Pairing of 6 active electrons in shells of a spherical metal cluster: quasi-spin bounds

Above twelve frozen levels, the model keeps six levels (3p, 1j, 2g, 3d, 4s, 1k) at ε = 0, 1.7, 1.8, 3.3, 3.9, 4.5 (in model units), with room for Ω = 3, 15, 9, 5, 1, 17 time-reversed pairs. All 6 electrons are paired (seniority 0). With p_j pairs in level j, and S₊ = Σ S_j₊ creating a pair in any state,
H = 3.4 p₂ + 3.6 p₃ + 6.6 p₄ + 7.8 p₅ + 9 p₆ − G S₊S₋, G = 0.5.
Bound the lowest energy E in this sector.

After allowing for any numerical error, bounds are rounded outwards (lower ones down, upper ones up), and the terms that go into them to the safe side. Gaps come from the printed numbers, unless stated otherwise.

The levels are quasi-spins 3/2, 15/2, 9/2, 5/2, 1/2, 17/2, with S_j₊S_j₋ = p_j(Ω_j − p_j + 1). The Fermi sea p = (3, 0, 0, 0, 0, 0) gives E ≤ 0 − 0.5·(3·1) = −1.5. The total quasi-spin is ≤ 25, so its Casimir gives S₊S₋ ≤ 3·48 = 144 and E ≥ 0 − 0.5·144 = −72. The state φ that attains 144 fills each level to 3/50, and has energy (3/50)·277.2 − 72 ≤ −55.3.

Cauchy–Schwarz. With weights w = 0.0766, 0.3181, 0.1941, 0.0955, 0.0183, 0.2974 of sum 1, S₊S₋ ≤ Σ S_j₊S_j₋/w_j, so H ≥ Σ f_j(p_j) with convex f_j:
f₁ = −(0.5/0.0766) p(4 − p), increments −19.6, −6.5, 6.5
f₂ = 3.4 p − (0.5/0.3181) p(16 − p), increments −20.2, −17.0, −13.9, −10.7, …, 23.8
f₃ = 3.6 p − (0.5/0.1941) p(10 − p), increments −19.6, −14.4, −9.3, −4.1, …, 21.6
f₄ = 6.6 p − (0.5/0.0955) p(6 − p), increments −19.6, −9.1, 1.4, 11.8, 22.3
f₅ = 7.8 p − (0.5/0.0183) p(2 − p), increments −19.5
f₆ = 9 p − (0.5/0.2974) p(18 − p), increments −19.6, −16.2, −12.9, −9.5, …, 34.2
The 3 smallest increments end at −19.6 (next: −19.6) and give p = (1, 1, 1, 0, 0, 0), so E ≥ −19.59 − 20.18 − 19.59 + 0 + 0 + 0 ≥ −59.36.

Schur complement. The state φ draws 3 of 50 places without replacement, so its energy variance is (3·47/49)·[1945.68/50 − (277.2/50)²] ≤ 23.54. Orthogonal to φ the quasi-spin is ≤ 24, so S₊S₋ ≤ 2·47 and H ≥ 0 − 0.5·94 = −47. With φ's energy rounded down, the lower root of (−55.37 − E)(−47 − E) = 23.54 gives E ≥ −57.60.

Two-level pieces. Write H as a sum of five pieces, each with one step of the spectrum and a share of G, so that E is at least the sum of their minima. With q pairs above level k, a piece is tridiagonal in q, for two quasi-spins that Perron–Frobenius makes maximal.
k | piece | quasi-spins | q | lowest ≥
1 | 3.4 q − 0.16 S₊S₋ | 3/2, 47/2 | 0 to 3 | −13.799
2 | 0.2 q − 0.015 S₊S₋ | 9, 16 | 0 to 3 | −1.814
3 | 3 q − 0.19 S₊S₋ | 27/2, 23/2 | 0 to 3 | −23.870
4 | 1.2 q − 0.07 S₊S₋ | 16, 9 | 0 to 3 | −9.030
5 | 1.2 q − 0.065 S₊S₋ | 33/2, 17/2 | 0 to 3 | −8.389
Piece 1 has diagonal (−0.48, −4.76, −8.4, −11.4) and off-diagonal −0.16·(√141, √368, √405). Shifted by 13.799, its pivots are 13.3, 8.77, 4.32, 0.0015 > 0.
Piece 2 has diagonal (−0.72, −0.79, −0.8, −0.75) and off-diagonal −0.015·(√1536, √2108, √1620). Shifted by 1.814, its pivots are 1.09, 0.708, 0.344, 0.0049 > 0.
Piece 3 has diagonal (−14.25, −11.25, −7.49, −2.97) and off-diagonal −0.19·(√1725, √2288, √1701). Shifted by 23.870, its pivots are 9.62, 6.15, 2.94, 0.032 > 0.
Summing all five, E ≥ −56.91.

Barta. No off-diagonal element of H is positive, so E is at least the least local energy Hψ/ψ of any ψ > 0. With the amplitude Π x_j^p_j on each placement of the 3 pairs, Hψ/ψ = Σ 2ε_j p_j − G[3 + (Σ p_j/x_j)(Σ (Ω_j − p_j) x_j)]. For x = 1, 0.8533, 0.846, 0.7498, 0.7172, 0.6873, the five lowest of the 50 fillings p and the highest are
(0, 0, 0, 3, 0, 0): 19.8 − 0.5·(3 + 4.001067·37.3144) ≥ −56.3488
(0, 0, 3, 0, 0, 0): 10.8 − 0.5·(3 + 3.5461·37.0258) ≥ −56.3486
(0, 1, 2, 0, 0, 0): 10.6 − 0.5·(3 + 3.535987·37.0185) ≥ −56.3485
(0, 3, 0, 0, 0, 0): 10.2 − 0.5·(3 + 3.515763·37.0039) ≥ −56.3485
(0, 2, 1, 0, 0, 0): 10.4 − 0.5·(3 + 3.525875·37.0112) ≥ −56.3485
(2, 0, 0, 0, 0, 1): 9 − 0.5·(3 + 3.454969·36.8765) ≥ −56.2036
So E ≥ −56.3488.

The projected BCS state (S₁₊ + 0.86 S₂₊ + 0.85 S₃₊ + 0.75 S₄₊ + 0.72 S₅₊ + 0.69 S₆₊)³|0⟩/3! has a squared norm of about 5131, the t³ coefficient of (1 + t)³ (1 + 0.7396 t)¹⁵ (1 + 0.7225 t)⁹ (1 + 0.5625 t)⁵ (1 + 0.5184 t) (1 + 0.4761 t)¹⁷. It has ⟨p⟩ ≈ 0.275, 1.04, 0.607, 0.265, 0.0491, 0.768 and, from unrounded values, Σ 2ε_j⟨p_j⟩ ≤ 14.75093 and ⟨S₊S₋⟩ ≥ 142.11567, so E ≤ 14.75093 − 0.5·142.11567 ≤ −56.3069. Barta's least and greatest local energies Hψ/ψ for a converged ψ > 0 (50 components, 20 ms) give −56.3073 ≤ E ≤ −56.3072, with ⟨p⟩ ≈ 0.277, 1.03, 0.608, 0.268, 0.0491, 0.768. That upper bound is a gain of 54.8072 on the sea, of which this projected state misses 0.00055%.

The column G = 0.5 gives the gap from each lower bound above to −56.3072, as a share of that gain. The other two use their own gains, and retuned, unrounded bounds.
method | G = 0.125 | G = 0.5 | G = 2 | time
Casimir | 269% | 29% | 6.2% | <1 ms
Cauchy–Schwarz | 21% | 5.6% | 4.5% | 90 ms
Schur | 178% | 2.4% | 0.017% | <1 ms
two-level pieces | 42% | 1.1% | 0.050% | 0.1 s
Barta | 6.3% | 0.076% | 0.0038% | 40 ms